Frustrating spins 1/2 on a 13-site fragment of the kagome lattice

All 13 sites have spin s = 1/2. H = Σ J Sᵢ·Sⱼ over 17 bonds:
J = 1 on 1–3, 2–4, 3–6, 4–9, 5–6, 6–7, 6–11, 7–12, 8–9, 8–12, 9–10, 9–13
J = x on 3–7, 4–8, 5–11, 7–8, 10–13
As x rises from 0, bound the first point x* at which the ground state's total spin changes.

Bounds are rounded outwards (lower ones down, upper ones up), and the intercepts and slopes of the states' lines are rounded up. Percentages come from the printed bounds.

Write H = A + xB. For x ≤ 0, Lieb–Mattis applies to the sublattices {1,2,6,9,12} and {3,4,5,7,8,10,11,13}, of spins 5×1/2 = 5/2 and 8×1/2 = 4, so S = 3/2. Let E be the lowest energy with S = 3/2, and F that of the other 6 sectors. Certified diagonalization (0.2 s) gives, at x = 0:
S | multiplets | energy ≥ | slope ⟨B⟩ ≤
1/2 | 429 | −4.952 | 0.863
3/2 | 572 | −5.056 | 0.915
5/2 | 429 | −4.291 | 1.063
7/2 | 208 | −3.489 | 1.147
9/2 | 65 | −2.172 | 1.180
The 2 sectors left out have energy ≥ 0.399.

Split B into solvable pieces, with S(…) summing spins:
  0.5 S₇·S(3,8) ≥ −0.5×(1/2)×(1 + 1) = −0.5; likewise S₈·S(4,7)
  0.5 S₃·S₇ ≥ −0.5×(1/2)×(1/2 + 1) = −0.375; likewise S₄·S₈
  S₅·S₁₁ ≥ −(1/2)×(1/2 + 1) = −0.75; likewise S₁₀·S₁₃
Pairs in several pieces get their full J: 2×0.5 = 1 on 3–7, 7–8 (and pairs equivalent by symmetry). So B ≥ −2×0.5 − 2×0.375 − 2×0.75 = −3.25. By Weyl, F ≥ −4.952 − 3.25x while E's state at x = 0 gives E ≤ −5.055 + 0.915x, so x* ≥ 0.103/4.165 ≥ 0.0247.

E and F are concave, so they lie above their chords and below their states' lines ⟨A⟩ + x⟨B⟩. The spin holds while one of E's lines is under F's chords, and has changed once one of F's lines is under E's chords. A coarse scan first finds the spin changed at x = 1, so start there.
x = 1: E ≥ −4.499 with line −3.463 − 1.035x, and F ≥ −4.955 (S = 1/2) with line −3.423 − 1.531x.
  −5.055 + 0.915x minus F's chord is −0.103 at 0 and 0.815 at 1, so x* ≥ 1×0.103/0.918 ≥ 0.11.
  −3.423 − 1.531x minus E's chord is 1.633 at 0 and −0.455 at 1, so x* ≤ 1×1.633/2.088 ≤ 0.79.
x = 0.5: E ≥ −4.647 with line −4.991 + 0.69x, and F ≥ −4.578 (S = 1/2) with line −4.876 + 0.598x.
  [0, 0.5] is safe: at worst, where two of E's lines meet at 0.064/0.225, −4.794 < −4.740.
  −4.991 + 0.69x minus F's chord is −0.068 at 0.5 and 0.654 at 1, so x* ≥ 0.5 + 0.5×0.068/0.722 ≥ 0.54.
  −3.423 − 1.531x minus E's chord is 0.4585 at 0.5 and −0.455 at 1, so x* ≤ 0.5 + 0.5×0.4585/0.9135 ≤ 0.76.
x = 0.6: E ≥ −4.582 with line −4.951 + 0.617x, and F ≥ −4.568 (S = 1/2) with line −4.377 − 0.317x.
  [0.5, 0.6] is safe: at worst, at 0.6, −4.580 < −4.568.
  −4.951 + 0.617x minus F's chord is −0.0128 at 0.6 and 0.621 at 1, so x* ≥ 0.6 + 0.4×0.0128/0.6338 ≥ 0.608.
  −4.377 − 0.317x minus E's chord is 0.0148 at 0.6 and −0.195 at 1, so x* ≤ 0.6 + 0.4×0.0148/0.2098 ≤ 0.629.
x = 0.64: E ≥ −4.5575 with line −4.9306 + 0.5832x, and F ≥ −4.5807 (S = 1/2) with line −4.3609 − 0.3433x.
  −4.9306 + 0.5832x minus F's chord is −0.01268 at 0.6 and 0.023348 at 0.64, so x* ≥ 0.6 + 0.04×0.01268/0.036028 ≥ 0.6140.
  −4.3609 − 0.3433x minus E's chord is 0.01512 at 0.6 and −0.023112 at 0.64, so x* ≤ 0.6 + 0.04×0.01512/0.038232 ≤ 0.6159.

So 0.6140 ≤ x* ≤ 0.6159. The width is 0.31% of the lower end, and Weyl's bound reached 4.0% of that end. To first order in x, S = 1/2 would cross at (−4.952 + 5.056)/(0.915 − 0.863) ≈ 2.00. Classical spins start to cant near 0.500. Further diagonalization finds a ground state with S = 1/2 at x = 0.618, 1, 1.5, 2, 3, 5 and 10.